Delsarte–Yudin bounds for 51 particles on the sphere S⁴ with the double-Gaussian potential exp(−1.5r²) − 0.5 exp(−4.5r²)

N = 51 classical particles lie on the unit sphere in ℝ⁵, and r is the chord between two. The energy E sums exp(−1.5r²) − 0.5 exp(−4.5r²) over all 1275 pairs, and E₀ is its minimum. Particles may coincide.

Bounds are rounded outwards (lower ones down, upper ones up). Gaps and the slack on the trial come from the printed bounds.

Write exp(−1.5r²) − 0.5 exp(−4.5r²) as f(t), with t = x·y = 1 − r²/2. The zonal polynomials of S⁴ are P₁ = t, P₂ = (5t² − 1)/4, P₃ = (7t³ − 3t)/4, P₄ = (21t⁴ − 14t² + 1)/8, P₅ = (33t⁵ − 30t³ + 5t)/8, … By the addition theorem, each structure factor S_k = 1 + (2/51) Σ_pairs P_k(t) is a sum of squares. For h = Σ c_k P_k,
E = 1300.5 c₀ − 25.5 h(1) + Σ_pairs (f − h) + 25.5 Σ_(k≥1) c_k S_k,
so E₀ ≥ 1300.5 c₀ − 25.5 h(1) if h ≤ f and c₁, c₂, … ≥ 0. Numerically f = 0.103 + 0.240 P₁ + 0.225 P₂ + 0.103 P₃ − 0.00264 P₄ − 0.0468 P₅ − 0.0485 P₆ + … The negative P₄ term rules out h = f.

Linear programs find h, and interval arithmetic proves h ≤ f. The dual optimum (uncertified) gives a particle w partners at each contact point t, and its first negative S_k shows the least degree worth trying next.
degree | t (w) with w ≥ 0.01 | f(t) | lower bound | next S_k ≤ −0.002 (k ≤ 20) | seconds
1 | −0.02 (50) | 0.047 | 59.7 | S₂ = −11 | 0.04
2 | −1 (8), 0.167 (42) | 0.002, 0.082 | 88.2 | S₃ = −12 | 0.05
3 | −0.757 (9.9), 0.087 (36.9), 1 (3.3) | 0.005, 0.064, 0.5 | 103.53 | – | 0.04

The best of 300 descents puts the particles on 16 sites, to within r = 0.02: 3 sites holding 4 and 13 sites holding 3. Between sites t runs from −0.639 to 0.246. Its S_k start 0.0040, 0.015, 0.092, 2.6, 8.0, 2.9. Its verified energy gives 103.53 ≤ E₀ ≤ 104.91. Random positions average 131.88, so the correlation energy (the amount that the upper bound saves) is 26.97. Relative to the correlation energy, the gap is 168% at degree 1, 62% at 2 and 5.1% at 3.

A short certificate is exactly
h = 0.08938 + 0.1963 P₁ + 0.1602 P₂ + 0.0541 P₃,
with h ≤ f proved on 12 subintervals. It has h(1) = 0.49998 against f(1) = 0.5, so E₀ ≥ 103.48. Its slack on the trial is 1.43. From unrounded values, the S_k supply 14.8% of that, including S₂ (4.4%) and S₃ (9.0%). The table shares out the rest, assigning the trial's pairs to the nearest local minimum of f − h.
t | P₁, P₂, P₃ | f | h | pairs | share of slack
−0.758 | −0.758, 0.468, −0.194 | 0.00512 | 0.00511 | 405 | 20.1%
0.087 | 0.087, −0.241, −0.064 | 0.06450 | 0.06446 | 813 | 65.0%
1 | 1, 1, 1 | 0.50000 | 0.49998 | 57 | 0.1%

The same h gives E₀ ≥ 0.04469N² − 0.24999N for every N.
N | lower | trial's sites × occupancy | upper
49 | 95.05 | 4×4 + 9×3 + 3×2 | 96.79
50 | 99.22 | 3×4 + 12×3 + 1×2 | 100.72
51 | 103.48 | 3×4 + 13×3 | 104.91
52 | 107.84 | 5×4 + 10×3 + 1×2 | 109.47
53 | 112.28 | 5×4 + 11×3 | 113.89

Must particles come close? If all pairs have r ≥ r₀, h ≤ f is only needed there, and degree 20 gives E ≥ 103.77 for r₀ = 0.05, E ≥ 104.46 for r₀ = 0.1 and E ≥ 106.81 for r₀ = 0.2. The last exceeds the upper bound, so every ground state has a pair with r < 0.2.